A particle in a polyiamond of 36 triangles

·· ·· ·· ·· ▲A ·· ·· ·· ·· ·· ··
·· ·· ▼B ▲C ▼D ▲E ▼F ▲G ·· ·· ··
·· ·· ▲H ▼I ▲J ▼K ▲L ▼M ▲N ▼O ▲P
·· ▲Q ▼R ▲S ▼T ▲U ▼V ▲W ▼X ▲Y ▼Z
▲a ▼b ▲c ▼d ▲e ▼f ▲g ▼h ▲i ▼j ··

These equilateral triangles of side 1 are joined along their common edges. Bound the lowest eigenvalue λ₁ of the continuum −∇² with hard walls. How much must be known about the higher levels?

Bounds are rounded outwards (lower ones down, upper ones up), and the tabulated levels μ are rounded down and Ritz values up. Gaps come from the printed bounds.

The area is 9√3, so Faber–Krahn gives λ₁ ≥ 1.165. Along the three lattice directions, chord lengths ℓ are at most (5, 5, 4) in I, K, L and V; (5, 4, 4) in J, M, T, U and f; (5, 5, 3) in D, H, R, W, h and i. Each chord costs at least π²/ℓ², |∇ψ|² is 2/3 of the three squared derivatives' sum, and no triangle, listed or not, has a smaller Σ1/ℓ² than the first, so λ₁ ≥ (2π²/3)(1/25 + 1/25 + 1/16) ≥ 0.9376.

Crouzeix–Raviart functions are linear on each triangle and match only at edge midpoints. Their lowest level μ obeys μu = 16u − 4s, where s sums u over the other edges of an edge's two triangles. By Collatz–Wielandt, the largest s/u for any positive u on the 45 inner edges bounds μ from below:

edge | u | s | s/u ≤
AD | 25 | 41 + 49 = 90 | 3.600
BC | 25 | 41 + 50 = 91 | 3.640
CD | 41 | 25 + 25 + 50 + 49 = 149 | 3.635
CI | 50 | 25 + 41 + 43 + 74 = 183 | 3.660
DE | 49 | 25 + 41 + 40 + 73 = 179 | 3.654
EF | 40 | 49 + 73 + 23 = 145 | 3.625
EK | 73 | 49 + 40 + 89 + 91 = 269 | 3.685
FG | 23 | 40 + 44 = 84 | 3.653
GM | 44 | 23 + 78 + 58 = 159 | 3.614
HI | 43 | 50 + 33 + 74 = 157 | 3.652
HR | 33 | 43 + 27 + 51 = 121 | 3.667
IJ | 74 | 50 + 43 + 89 + 89 = 271 | 3.663
JK | 89 | 73 + 74 + 89 + 91 = 327 | 3.675
JT | 89 | 74 + 89 + 76 + 89 = 328 | 3.686
KL | 91 | 73 + 89 + 78 + 94 = 334 | 3.671
LM | 78 | 44 + 91 + 94 + 58 = 287 | 3.680
LV | 94 | 91 + 78 + 92 + 85 = 346 | 3.681
MN | 58 | 44 + 78 + 35 + 56 = 213 | 3.673
NO | 35 | 58 + 56 + 13 = 127 | 3.629
NX | 56 | 58 + 35 + 67 + 46 = 206 | 3.679
OP | 13 | 35 + 10 = 45 | 3.462
PZ | 10 | 13 + 22 = 35 | 3.500
QR | 27 | 33 + 14 + 51 = 98 | 3.630
Qb | 14 | 27 + 8 + 14 = 49 | 3.500
RS | 51 | 33 + 27 + 76 + 50 = 186 | 3.648
ST | 76 | 89 + 51 + 50 + 89 = 279 | 3.672
Sd | 50 | 51 + 76 + 26 + 31 = 184 | 3.680
TU | 89 | 89 + 76 + 92 + 70 = 327 | 3.675
UV | 92 | 94 + 89 + 70 + 85 = 338 | 3.674
Uf | 70 | 89 + 92 + 38 + 39 = 258 | 3.686
VW | 85 | 94 + 92 + 67 + 59 = 312 | 3.671
WX | 67 | 56 + 85 + 59 + 46 = 246 | 3.672
Wh | 59 | 85 + 67 + 35 + 30 = 217 | 3.678
XY | 46 | 56 + 67 + 22 + 23 = 168 | 3.653
YZ | 22 | 10 + 46 + 23 = 79 | 3.591
Yj | 23 | 46 + 22 + 15 = 83 | 3.609
ab | 8 | 14 + 14 = 28 | 3.500
bc | 14 | 14 + 8 + 26 = 48 | 3.429
cd | 26 | 50 + 14 + 31 = 95 | 3.654
de | 31 | 50 + 26 + 38 = 114 | 3.678
ef | 38 | 70 + 31 + 39 = 140 | 3.685
fg | 39 | 70 + 38 + 35 = 143 | 3.667
gh | 35 | 59 + 39 + 30 = 128 | 3.658
hi | 30 | 59 + 35 + 15 = 109 | 3.634
ij | 15 | 23 + 30 = 53 | 3.534

So μ ≥ 16 − 4×129/35 = 44/35, from Uf. Liu's bound 1/λ₁ ≤ 1/μ + (0.1893h)² allows for what such functions miss on triangles of side h. With h = 1 it gives λ₁ ≥ 1.202. From above, take a continuous piecewise linear ψ with these values on the lattice with h = 1/2, where dots lie on the wall:

                     ·
                   ·   ·
         ·   ·   ·   2   ·   ·   ·
           ·   2   6   7   7   5   ·
             ·   8  12  13  12   8   ·   ·   ·
           ·   7  14  17  18  15  10   5   3   ·
         ·   7  13  18  20  19  16  11   6   2   ·
       ·   5  10  15  18  19  17  14   9   4   ·
     ·   3   7  10  13  15  14  12   9   5   ·
   ·   1   3   5   7   8   8   7   6   4   ·
 ·   ·   ·   ·   ·   ·   ·   ·   ·   ·   ·

With Σψ² = 6617 and Σψψ′ = 18082 over neighbouring pairs, λ₁ ≤ 32(19851 − 18082)/(19851 + 18082) ≤ 1.493. On finer meshes, the same two methods give:

h | edges | μ | lower | upper | gap/upper | time
1/2 | 198 | 1.3944 | 1.377 | 1.481 | 7.0% | 20 ms
1/4 | 828 | 1.416 | 1.411 | 1.443 | 2.2% | 20 ms
1/8 | 3384 | 1.42336 | 1.4222 | 1.4317 | 0.66% | 60 ms
1/16 | 13680 | 1.42569 | 1.4254 | 1.4284 | 0.21% | 1.1 s (also bounding λ₂ to λ₅)

The finest mesh also proves λ₂ ≥ ρ = 2.97. For a normalized trial state u of energy Λ < ρ and a field σ with div σ = −Λu, let η² = ∫|σ − ∇u|². Lehmann–Goerisch gives 1/λ₁ ≤ 1/Λ + ρη²/(Λ²(ρ − Λ)).

degree | triangles | η² | lower | upper Λ | gap/upper | time
2 | 144 | 0.0043 | 1.4218 | 1.43012 | 0.58% | 10 ms
4 | 144 | 0.00075 | 1.4259 | 1.4274 | 0.11% | 30 ms
2 | 224, graded | 0.000775 | 1.4260 | 1.42759 | 0.11% | 20 ms
4 | 304, graded | 4.1×10⁻⁶ | 1.4268593 | 1.4268672 | 0.00055% | 40 ms

Keep degree 4 without grading, whose lowest Ritz values are 1.42736, 2.979, 3.862 and 5.229. With n states, ρ must bound level n + 1 and exceed the n-th of these.

n | source of ρ | ρ | λ₁ ≥ | gap/1.42736
1 | two equal discs (Krahn–Szegő) | 2.33 | 1.4254 | 0.14%
1 | h = 1/2 | 2.82 | 1.4258 | 0.11%
1 | h = 1/4 | 2.93 | 1.4258 | 0.11%
1 | h = 1/16 | 2.97 | 1.4259 | 0.10%
2 | h = 1/16 | 3.85 | 1.4261 | 0.088%
4 | h = 1/16 | 6.08 | 1.42636 | 0.070%